Vibrational levels v = 0 to 7 of ¹³³Cs²⁸Si

The ⁴Σ⁻ state of ¹³³Cs²⁸Si, not rotating and with electron spin ignored, is modelled in cm⁻¹ on the whole line by

H = −0.5648 d²/dx² + V, V = 11560y² − 300y³ + 600y⁴ + 1200y⁵ + 1400y⁶, y = 1 − e⁻ˣ < 1.

Here x = 0.88(r − 3.328) for a bond length r in Å, and the reduced mass 23.112 u gives the kinetic coefficient K = 0.5648. V was fitted to CCSD(T)/def2-TZVPP energies from 2.98 to 3.85 Å (rms error 0.2 cm⁻¹ about its unrounded minimum) and made to keep a single well outside that range; the rounded numbers define H.

Enclose the eigenvalues E₀ < … < E₇. Could a single Morse curve have these 8 levels? All claims are about this model, not about experiment.

Bounds, including derived ones and any figure marked "at least", are rounded outwards (lower ones down, upper ones up). Unless stated otherwise, widths and differences come from the printed numbers.

A lower bound on E₇ from a trial function needs one on E₈ first. The Morse curve M = 11640(y − 0.0006)² − 3 lies under V, since V − M ≈ 2.996 + 13.97y − 80y² − 300y³ + 600y⁴ + 1200y⁵ + 1400y⁶ is never negative for y ≤ 1 (Sturm's theorem). Its levels, 162.0665(v + ½) − 0.5648(v + ½)² − 3, are lower bounds by the min–max principle: E₀ ≥ 77.8, E₁ ≥ 238.8, E₂ ≥ 398.6, E₃ ≥ 557.3, E₄ ≥ 714.8, E₅ ≥ 871.2, E₆ ≥ 1026.5, E₇ ≥ 1180.7 and E₈ ≥ 1333.7.

As trial functions take φ_v = exp(−(142.92 − v)x − 143.5e⁻ˣ) L_v^(285.84 − 2v)(287e⁻ˣ), with L a Laguerre polynomial. They are the eigenfunctions of a Morse curve close to 11631(y − 0.000557)², and their mean energies ε and variances σ² are rational. Kato's inequalities, ε − σ²/(β − ε) ≤ E_v ≤ ε + σ²/(ε − α) for E_(v−1) ≤ α < ε < β ≤ E_(v+1), pass each level's best bound so far to its neighbour. Going down, the first step is 1182.38660 − 1.8625/(1333.7 − 1182.38660) for E₇. Going up from E₀ ≤ 80.6826, the first step is 241.20735 + 0.8854/160.52475 for E₁.

v | ε | σ² | lower | upper
0 | 80.68257 | 0.4359 | 80.6798 | 80.6826
1 | 241.20735 | 0.8854 | 241.2017 | 241.2129
2 | 400.66584 | 0.9824 | 400.6596 | 400.6721
3 | 559.07039 | 0.9608 | 559.0642 | 559.0765
4 | 716.43307 | 0.9516 | 716.4269 | 716.4392
5 | 872.76568 | 1.036 | 872.7590 | 872.7724
6 | 1028.07977 | 1.295 | 1028.0713 | 1028.0882
7 | 1182.38660 | 1.8625 | 1182.3742 | 1182.3987

Lehmann's method uses all functions at once: if (H − λ)(H − 1333.7) is negative on a j-dimensional space, at least j levels lie between λ and 1333.7, and as at most 8 lie below that, E_(8−j) > λ. Take exp(−(135.92 + k)x − 143.5e⁻ˣ) for k = 0, …, N − 1, which span φ₀ to φ₇ at N = 8. With Ritz values from above, the widths for some of the levels, in parts per million of the fundamental (160.5 cm⁻¹), are as follows. The first row is the table above, and the others are taken before rounding. Only the first row's time includes optimizing the exponents.

functions | E₀ | E₁ | E₃ | E₅ | E₆ | E₇ | time
one each | 17 | 70 | 77 | 83 | 110 | 150 | 800 ms
N = 8 | <0.001 | <0.001 | 0.20 | 7.5 | 18 | 63 | 10 ms
N = 12 | <0.001 | <0.001 | <0.001 | <0.001 | 0.020 | 6.1 | 10 ms
N = 16 | <0.001 | <0.001 | <0.001 | <0.001 | <0.001 | <0.001 | 20 ms

For v = 3 and 4, ε is provably below E_v (by up to 0.00017), so the mean alone would have been a false upper bound. The best of these enclosures for ¹³³Cs²⁸Si, rounded outwards, are:

v | E_v | E_v − 2E_(v−1) + E_(v−2)
0 | [80.68024, 80.68025] | –
1 | [241.20663, 241.20664] | –
2 | [400.66583, 400.66584] | [−1.06721, −1.06717]
3 | [559.07056, 559.07057] | [−1.05449, −1.05445]
4 | [716.43314, 716.43315] | [−1.04217, −1.04213]
5 | [872.76544, 872.76545] | [−1.03030, −1.03026]
6 | [1028.07890, 1028.07891] | [−1.01886, −1.01882]
7 | [1182.38455, 1182.38456] | [−1.00783, −1.00779]

A Morse spectrum has equal second differences, so these levels are not one. Extrapolating it from the lowest three gives 21E₂ − 35E₁ + 15E₀ for v = 7. That lies in [1181.95363, 1181.95434], and is too low by at least 0.43 cm⁻¹.

Gaps and ratios use the printed bounds unless stated. Intermediate decimals and uncertified values are each rounded from full precision.